An image state outside a dielectric in a pressing field

The image charge is 0.5, so v = 0.125/z. In atomic units H = −½ d²/dz² + V on the continuum z > 0, with a hard wall at 0 and V = −v + 0.0001z. Enclose E, the third level.

Bounds are rounded outwards (lower ones down, upper ones up), and coefficients so as to lower each tangent and raise the parabola; even an exact value may get a small safety margin. Gaps and percentages come from the printed numbers.

Since V ≥ −0.125/z, the Coulomb level with two nodes, n = 3, gives E ≥ −0.125²/(2·3²) = −1/1152. V is convex in 1/z, so it lies above its tangent at z = 35, 0.006999 − 0.2476/z. Hence E ≥ 0.006999 − 0.2476²/(2·3²) ≥ 0.003593. V is concave in z², so it lies below the parabola −0.000124 + 0.000001123z² that touches at z = 60. Its frequency is ω = √0.000002246, so E ≤ −0.000124 + 5.5ω ≤ 0.008119.

Some values, each from the unrounded v:
z | V | tangent | parabola
2 | −0.0623 | −0.117 | −1.20e-4
5 | −0.0245 | −0.0425 | −9.59e-5
10 | −0.0115 | −0.0178 | −1.17e-5
30 | −0.00117 | −0.00125 | 8.87e-4
40 | 8.75e-4 | 8.09e-4 | 0.00167
50 | 0.00250 | 0.00205 | 0.00268
80 | 0.00644 | 0.00390 | 0.00706
100 | 0.00875 | 0.00452 | 0.0111
300 | 0.0296 | 0.00617 | 0.101

Temple's E ≥ ⟨H⟩ − variance/(ρ − ⟨H⟩) needs a floor ρ under all but three levels. The tangent at z = 47, with n = 4, gives 0.00939 − 0.346²/(2·4²) ≥ 0.00564. Counting nodes in a staircase below V gives ρ = 0.00827.

Lehmann's and Ritz's bounds from z (1 + (α − 0.125)z)exp(−αz), with a geometric sequence of α chosen afresh in each row. The moments (uncertified) are Ritz's, and the variance is that of the mixture with the highest Temple bound. Gaps are relative to the last ⟨v⟩.
functions | first α | ratio | ⟨z⟩ | ⟨v⟩ | variance | lower | upper | gap/⟨v⟩ | seconds, given the α
3 | 0.076 | 1.2 | 59.1 | 0.00387 | 1.4e-6 | 0.00527 | 0.00587 | 0.14 | 0.02
4 | 0.09 | 1.2 | 54.1 | 0.00405 | 4.0e-7 | 0.00550 | 0.00566 | 0.038 | 0.03
5 | 0.1 | 1.2 | 50.9 | 0.00426 | 2.8e-7 | 0.005523 | 0.005607 | 0.020 | 0.03
7 | 0.06 | 1.2 | 51.2 | 0.00418 | 3.7e-8 | 0.0055825 | 0.0055899 | 0.0018 | 0.04
10 | 0.04 | 1.2 | 51.2 | 0.00417 | 6.3e-9 | 0.00558792 | 0.00558865 | 1.7e-4 | 0.05
14 | 0.03 | 1.2 | 51.2 | 0.00418 | 8.3e-11 | 0.005588454 | 0.005588482 | 6.7e-6 | 0.07
19 | 0.04 | 1.2 | 51.2 | 0.00418 | 6.7e-12 | 0.0055884764 | 0.0055884788 | 5.7e-7 | 0.09

So 0.0055884764 ≤ E ≤ 0.0055884788. Half of the variance comes from z < 55 with three functions, and from z < 67 with 19. Relative to ⟨v⟩, the earlier lower bounds fall short of the best upper one by 154% (Coulomb) and 48% (tangent).

Varying the pressing field:
the pressing field | tangent | parabola | lower | upper
0.000035 | 0.001016 | 0.003597 | 0.0018781 | 0.0018784
0.00007 | 0.002478 | 0.006194 | 0.0039863 | 0.0039864
0.0001 | 0.003593 | 0.008119 | 0.0055884 | 0.0055885
0.00014 | 0.00495 | 0.01043 | 0.0075438 | 0.0075440
0.00028 | 0.00908 | 0.0173 | 0.0134615 | 0.0134617